Is there a gap in a qutrit chain with the moves 01 ↔ 10 and 02 ↔ 20?

Each site of an infinite chain has the states |0⟩, |1⟩, |2⟩, and H = Σhᵢ, where hᵢ acts on 2 consecutive sites as 2P₁ + P₂ + P₃, with orthogonal projectors on
P₁: 2|01⟩ − |10⟩
P₂: |02⟩ − 3|20⟩
P₃: |11⟩
Bound Δ, the infimum of the positive spectrum over all finite defects and domain walls between zero-energy states.

All bounds are rounded outwards (lower ones down, upper ones up). The percentage width comes from the printed bounds, as does the factor after “at least”, which is rounded down.

The moves conserve the counts N(1) and N(2). Up to period 3, the repeating patterns on which no term acts are 0, 2, 12 and 122.

Upper bounds. H maps a finite defect in such patterns only to other shapes and positions of it, and any positive level among these is at least Δ (z is the Bloch phase per step, tried at ±1). A search of hundreds of defects for low levels gave these examples:
- …000 1 000… only hops, in steps of 1. On it 5H = 10 − 4z − 4z⁻¹. At z = 1 this is 2/5.
- …1212 0 1212… and …2121 0 2121… form a closed class, which travels in steps of 2. On it 10H = [[25,−3−8z⁻¹], [−3−8z,5]]. At z = 1 the lowest level is (15 − √221)/10 ≤ 0.0133932.

On 3 sites, h₁+h₂ splits the strings on which it acts into connected classes:
001 010 100: [[8,−4,0], [−4,10,−4], [0,−4,2]]/5, eigenvalues 0, 6/5, 14/5
002 020 200 (and 1 more with this spectrum): [[1,−3,0], [−3,10,−3], [0,−3,9]]/10, eigenvalues 0, 7/10, 13/10
011 101 110: [[13,−4,0], [−4,10,−4], [0,−4,7]]/5, characteristic polynomial (x − 2)(25x² − 100x + 59), eigenvalues (10 − √41)/5, 2, (10 + √41)/5
012 102 120: [[16,−8,0], [−8,5,−3], [0,−3,9]]/10, characteristic polynomial x(25x² − 75x + 49), eigenvalues 0, (15 − √29)/10, (15 + √29)/10
021 201 210: [[1,−3,0], [−3,25,−8], [0,−8,4]]/10, eigenvalues 0, 1/5, 14/5
111: 2
112 (and 1 more with this spectrum): 1

Lower bounds. Let εₘ be the least nonzero level of m consecutive terms with open ends. Terms more than 1 apart commute, so their products are ≥ 0, and ‖h‖ ≤ 2. Squaring the block and adding its translates, as Knabe did, then gives Δ ≥ (mεₘ − 2)/(m − 1), which no length below makes positive. More flexibly, a semidefinite program makes Σᵢⱼhᵢhⱼ/(m − |i − j|) − γΣhᵢ/m + Y⊗1 − 1⊗Y ≥ 0 on the block, where Y acts on the excited states of m − 1 terms, within each class of strings that they connect. Over all translates Y cancels and only distant products are missing, so H² ≥ γH and Δ ≥ γ.
m | largest matrix | εₘ ≥ | in the class of | unknowns in Y | γ | seconds
2 | 3 | 1/5 | 021 | 3 | none | 0.01
3 | 6 | 0.1122 | 0021 | 24 | 0.01293 | 0.06
4 | 10 | 0.0735 | 00021 | 146 | 0.0133931 | 0.2
5 | 20 | 0.0538 | 000021 | – | not run | 0.08
6 | 35 | 0.0425 | 0000021 | – | not run | 0.2
7 | 70 | 0.0356 | 00000021 | – | not run | 0.5

What mattered at m = 4. Each version of that inequality is limited by a worst block state (uncertified), whose products at distance 0, 1, … add up to about the best γ, in units of its energy. With Y = 0 it has 16, 38, 35, 11% of its energy on successive terms, whereas Y forces equal shares.
version | % of its energy in the leading parts of h | products by distance | γ
Y = 0 | P₂: 61, P₁: 39 | 1.390, −1.753, 0.009, 0.0003 | none
no products beyond distance 1 | P₂: 60, P₁: 40 | 1.4023, −1.4004 | 0.00191
full | P₂: 67, P₁: 33 | 1.3318, −1.3184, ≈0, ≈0 | 0.0133931

So 0.0133931 ≤ Δ ≤ 0.0133932, a width of under 0.001% of the upper bound. The level ε₇ exceeds Δ by a factor of at least 2.6.